A sum of squares for three coupled anharmonic coordinates

(a) A particle in three dimensions has H = −∇² + V with V = x²z²/4 + 9y⁴ + z⁴ + x²/2 − 4yz + 2z² (ħ²/2m = 1). E₀ is its lowest energy. Enclose E₀ between a sum of squares and a Gaussian.
(b) As in (a), with V = x²z²/4 + 9y⁴ + z⁴ + x²/2 − 4yz + 4z².
(c) As in (a), with V = x²z²/4 + 9y⁴ + z⁴ + x²/2 − 4yz + 9z².

Bounds are rounded outwards (lower ones down, upper ones up). Gaps and percentages come from the rounded numbers as printed.

(a) For any real vector field W, H = ΣAᵢ†Aᵢ + U with Aᵢ = ∂ᵢ + Wᵢ and U = V + div W − |W|². So E₀ ≥ min U.

W = (2x/3, 2y/3, 2z/3) has div W = 2 and |W|² = 4x²/9 + 4y²/9 + 4z²/9, so
  U = x²z²/4 + 9y⁴ + z⁴ + x²/18 − 4y²/9 − 4yz + 14z²/9 + 2
    = 9(y² − 11/81)² + (z² − 2/9)² + x²z²/4 + x²/18 + 2(y − z)² + 1301/729
and E₀ ≥ 1301/729 > 1.784.

W = (2x/3, 5y/3, z) has div W = 10/3 and |W|² = 4x²/9 + 25y²/9 + z², so
  U = x²z²/4 + 9y⁴ + z⁴ + x²/18 − 25y²/9 − 4yz + z² + 10/3
    = 9(y² − z²/18 − 43/162)² + (35/36)(z² − 41/63)² + x²z²/4 + y²z² + x²/18 + 2(y − z)² + 1297/567
and E₀ ≥ 1297/567 > 2.287.

W = (7x/10, 19y/10 − 3z/5, 3z/2 − 3y/5) has div W = 41/10 and |W|² = 49x²/100 + 397y²/100 − 102yz/25 + 261z²/100, so
  U = x²z²/4 + 9y⁴ + z⁴ + x²/100 − 397y²/100 + 2yz/25 − 61z²/100 + 41/10
    = 9(y² − z²/18 − 397/1800)² + (35/36)(z² − 299/700)² + x²z²/4 + (yz + 1/25)² + x²/100 + 9753/2800
and E₀ ≥ 9753/2800 > 3.483.

Upper bound. Let ψ² be Gaussian with covariance C = [[α, 0, 0], [0, β, κ], [0, κ, δ]] and mean 0, so that its kinetic energy is tr C⁻¹/4. Here ⟨V⟩ = αδ/4 + 27β² + 3δ² + α/2 − 4κ + 2δ. With α = 2/3, β = 1/6, δ = 1/4 and κ = 1/30, E₀ ≤ (3/8 + 225/146 + 75/73) + (1/24 + 3/4 + 3/16 + 1/3 − 2/15 + 1/2) = 80989/17520 < 4.623.

So 3.483 ≤ E₀ ≤ 4.623, a gap of 24% of the zero-point energy (4.66). Numerically (uncertified) E₀ ≈ 4.5565. On the same scale the lower bounds 1.784, 2.287 and 3.483 miss it by 59%, 49% and 23%, and the upper by 1.4%.

(b) W = (2x/3, 2y/3, 2z/3) has div W = 2 and |W|² = 4x²/9 + 4y²/9 + 4z²/9, so
  U = x²z²/4 + 9y⁴ + z⁴ + x²/18 − 4y²/9 − 4yz + 32z²/9 + 2
    = 9(y² − z²/18 − 13/162)² + (35/36)(z² − 17/63)² + x²z²/4 + y²z² + x²/18 + (y − 2z)² + 1061/567
and E₀ ≥ 1061/567 > 1.87.

W = (2x/3, 5y/3, 5z/3) has div W = 4 and |W|² = 4x²/9 + 25y²/9 + 25z²/9, so
  U = x²z²/4 + 9y⁴ + z⁴ + x²/18 − 25y²/9 − 4yz + 11z²/9 + 4
    = 9(y² − 43/162)² + (z² − 7/18)² + x²z²/4 + x²/18 + 2(y − z)² + 4687/1458
and E₀ ≥ 4687/1458 > 3.21.

W = (2x/3, 2y − z/2, 2z − y/2) has div W = 14/3 and |W|² = 4x²/9 + 17y²/4 − 4yz + 17z²/4, so
  U = x²z²/4 + 9y⁴ + z⁴ + x²/18 − 17y²/4 − z²/4 + 14/3
    = 9(y² − 17/72)² + (z² − 1/8)² + x²z²/4 + x²/18 + 1195/288
and E₀ ≥ 1195/288 > 4.14.

Upper bound. Here ⟨V⟩ = αδ/4 + 27β² + 3δ² + α/2 − 4κ + 4δ. With α = 2/3, β = 1/6, δ = 1/4 and κ = 1/30, E₀ ≤ (3/8 + 225/146 + 75/73) + (1/24 + 3/4 + 3/16 + 1/3 − 2/15 + 1) = 89749/17520 < 5.13.

So 4.14 ≤ E₀ ≤ 5.13, a gap of 19% of the zero-point energy (5.08). Numerically (uncertified) E₀ ≈ 5.050. On the same scale the lower bounds 1.87, 3.21 and 4.14 miss it by 63%, 36% and 18%, and the upper by 1.6%.

(c) W = (2x/3, 2y/3, 2z/3) has div W = 2 and |W|² = 4x²/9 + 4y²/9 + 4z²/9, so
  U = x²z²/4 + 9y⁴ + z⁴ + x²/18 − 4y²/9 − 4yz + 77z²/9 + 2
    = 9(y² − z²/9 − 13/162)² + (8/9)(z² + 2/9)² + x²z²/4 + 2y²z² + x²/18 + (y − 2z)² + 4z² + 205/108
and E₀ ≥ 205/108 > 1.89.

W = (2x/3, 5y/3, 8z/3) has div W = 5 and |W|² = 4x²/9 + 25y²/9 + 64z²/9, so
  U = x²z²/4 + 9y⁴ + z⁴ + x²/18 − 25y²/9 − 4yz + 17z²/9 + 5
    = 9(y² − 43/162)² + (z² − 1/18)² + x²z²/4 + x²/18 + 2(y − z)² + 6361/1458
and E₀ ≥ 6361/1458 > 4.36.

W = (7x/10, 2y − 2z/5, 3z − 2y/5) has div W = 57/10 and |W|² = 49x²/100 + 104y²/25 − 4yz + 229z²/25, so
  U = x²z²/4 + 9y⁴ + z⁴ + x²/100 − 104y²/25 − 4z²/25 + 57/10
    = 9(y² − 52/225)² + (z² − 2/25)² + x²z²/4 + x²/100 + 11729/2250
and E₀ ≥ 11729/2250 > 5.21.

Upper bound. Here ⟨V⟩ = αδ/4 + 27β² + 3δ² + α/2 − 4κ + 9δ. With α = 2/3, β = 1/6, δ = 1/6 and κ = 0, E₀ ≤ (3/8 + 3/2 + 3/2) + (1/36 + 3/4 + 1/12 + 1/3 + 3/2) = 437/72 < 6.07.

So 5.21 ≤ E₀ ≤ 6.07, a gap of 14% of the zero-point energy (5.99). Numerically (uncertified) E₀ ≈ 5.982. On the same scale the lower bounds 1.89, 4.36 and 5.21 miss it by 68%, 27% and 13%, and the upper by 1.5%.